Extinction rate of a population with infection, one-way infection and pair annihilation

Each site of an infinite chain is empty (0) or holds a particle (1). Strings of adjacent sites change as follows:
1 → 0 at rate 1
10 → 11 and 01 → 11 at rate 0.5 each
10 → 11 at rate 1
11 → 00 at rate 1
Bound the gap α above the empty state: the supremum of the rates at which the mean particle number decays exponentially from every finite start.

Bounds are rounded outwards (lower ones down, upper ones up). The percentage width comes from the printed bounds.

Let [w] count the occurrences of a pattern w, with * for any site, and let a prime denote the expected rate of change. Empty sites can be eliminated, as in [10] = [1] − [11]. Then
[1]′ = [1] − 4[11]
[11]′ = 2[1] − 5[11] + 2[1*1] − 4[111]
[1*1]′ = 2[11] − 2[1*1] − 4[111] + 2[1**1] − 1.5[1*11] − 2.5[11*1]
[111]′ = 2[11] + 2[1*1] − 9[111] + 1.5[1*11] + 0.5[11*1] − 4[1111]

Lower bounds. These equations need not close. It is enough to find a combination F, at least a multiple of the particle number, with F′ ≤ −γF in every finite configuration; then α ≥ γ.
- F = [1] has F′ = [1] − 4[11]. On the configurations 1, 11, 101, 111, 1001, 1011, 1101, 1111, −F′/F is −1.00, 1.00, −1.00, 1.67, −1.00, 0.33, 0.33, 2.00. In general −F′ + F = 4[11] ≥ 0, which does not show decay.
- F = 12[1] − 7[11] = 5[1] + 7[01] has F′ = −2[1] − 13[11] − 14[1*1] + 28[111]. On the configurations 1, 11, 101, 111, 1001, 1011, 1101, 1111, −F′/F is 0.17, 1.00, 0.75, 0.82, 0.17, 1.14, 1.14, 0.70. In general −F′ − 0.16F = 0.08[1] + 0.12[11] + 14[011] + 14[101] ≥ 0, so α ≥ 0.16.
- F = 15[1] − 12[11] − 2[1*1] + 5[111] = 6[1] + 4[01] + 2[001] + 3[010] has F′ = −9[1] + 6[11] − 10[1*1] + 11[111] − 4[1**1] + 10.5[1*11] + 7.5[11*1] − 20[1111]. On the configurations 1, 11, 101, 111, 1001, 1011, 1101, 1111, −F′/F is 0.60, 0.67, 1.00, 0.58, 0.73, 0.79, 0.89, 0.73. In general −F′ − 0.58F = 0.08[01] + 0.22[010] + 1.16[101] + 3.5[0101] + 1.48[0110] + 4[1001] + 6.5[1010] + 4.52[1111] ≥ 0, so α ≥ 0.58.

Upper bounds. Ending the process once its particles span more than 3 sites only speeds the decay. The shapes 1, 11, 101, 111 then have the generator G = [[−3,2,0,0], [2,−5,0,2], [2,0,−6,2], [2,2,1,−7]]. The vector f = (26, 24, 19, 20) has −Gf = (30, 28, 22, 21) ≤ 1.17f, so α ≤ 1.17. Widths 2, 4, 6, 9, 12 with f optimized give 1.77, 0.917, 0.748, 0.690, 0.6783 (the last in 5 s).

An F with F′ ≥ −γF likewise gives α ≤ γ. Linear programs over the patterns up to each length, verified in integers, give:
length | α ≥ | α ≤ | seconds
1 | fails (≈ −1.0) | 3.00 | 0.2
2 | 0.171 | 1.54 | 0.2
3 | 0.610 | 1.08 | 0.2
4 | 0.658 | 0.843 | 0.2
5 | 0.6724 | 0.754 | 0.3
6 | 0.6749 | 0.716 | 0.4
8 | 0.6757 | 0.688 | 5

So 0.6757 ≤ α ≤ 0.6783, a width of 0.38% of the upper bound. Of the lengths tried, 2 is the first to prove exponential extinction.